Barta's bound for the XY model on a pair of butterflies linked at the bodies

For 8 spins 1/2, H = Σ (−SᵢˣSⱼˣ − SᵢʸSⱼʸ) over 12 bonds: 1–2, 1–3, 1–4, 1–5, 2–3, 2–4, 2–6, 5–6, 5–7, 5–8, 6–7, 6–8. Bound the lowest energy E with total Sᶻ = 0, and the step from E to the lowest energy with Sᶻ = 1.

Bounds are rounded outwards (lower ones down, upper ones up) unless marked “about”, and the stars' minima are rounded down. Errors and the step's range come from the printed bounds.

Every exchange element is −1/2, though the graph has odd loops, so E ≥ min Hψ/ψ for any ψ > 0 on the 70 configurations with 4 spins down. If a counts antiparallel bonds, ψ = 1 has Hψ/ψ = −0.5a. As a is at most 10 and averages 12×2×4×4/(8×7) = 48/7, −5 ≤ E ≤ −3.428.

Take ψ = tᵃ with t = 1.12. Exchanging an antiparallel bond's spins adds −½t^(the change in a) to the diagonal energy. The worst configuration at each a:
a | configurations | down spins of the worst | Hψ/ψ
10 | 2 | {3,4,5,6} | −½(10t⁻²) ≥ −3.986
8 | 30 | {1,2,5,6} | −½(8) ≥ −4.000
6 | 36 | {1,3,5,7} | −½(6t²) ≥ −3.764
2 | 2 | {1,2,3,4} | −½(2t⁶) ≥ −1.974
So E ≥ −4.000.

For comparison, a star of d bonds with Sᶻ = m has its lowest level at −Δ/4 − ½√((d+1)²/4 + (Δ² − 1)m²) if |m| ≤ (d − 1)/2, where Δ = 0 is the zz coupling. Its polarized states, at Δd/4, lie higher. H is half the sum of the stars of 2 and 4 bonds around every site, with the minima −½√(1.5² − 1×0.5²) and −½√(2.5² − 1×0.5²), so E ≥ ½(−4×0.708 − 4×1.225) = −3.866.

The eigenvector certifies −3.63594 ≤ E ≤ −3.63593. Barta's and Rayleigh's bounds, each optimized, with parameters counted after symmetry and errors relative to that upper end:
  tᵃ (1 parameter): −4.000 (10%) and −3.583 (1.5%)
  a factor per bond (3 parameters): −3.764 (3.5%) and −3.603 (0.91%)
  + pairs at distance 2 (5 parameters): −3.709 (2.0%) and −3.6334 (0.070%)
  + all pairs (5 parameters): −3.709 (2.0%) and −3.6334 (0.070%)
Rayleigh's best t is about 1.190, and at its unrounded value Barta's bound is about −4.3.

With 3 spins down, such functions give [−3.4092, −3.40351]. So by them alone the step lies between −3.4092 + 3.6334 = 0.2242 and −3.40351 + 3.709 = 0.30549. That sector's eigenvector certifies [−3.40372, −3.40371], and the two eigenvectors narrow the difference to [0.23221, 0.23223].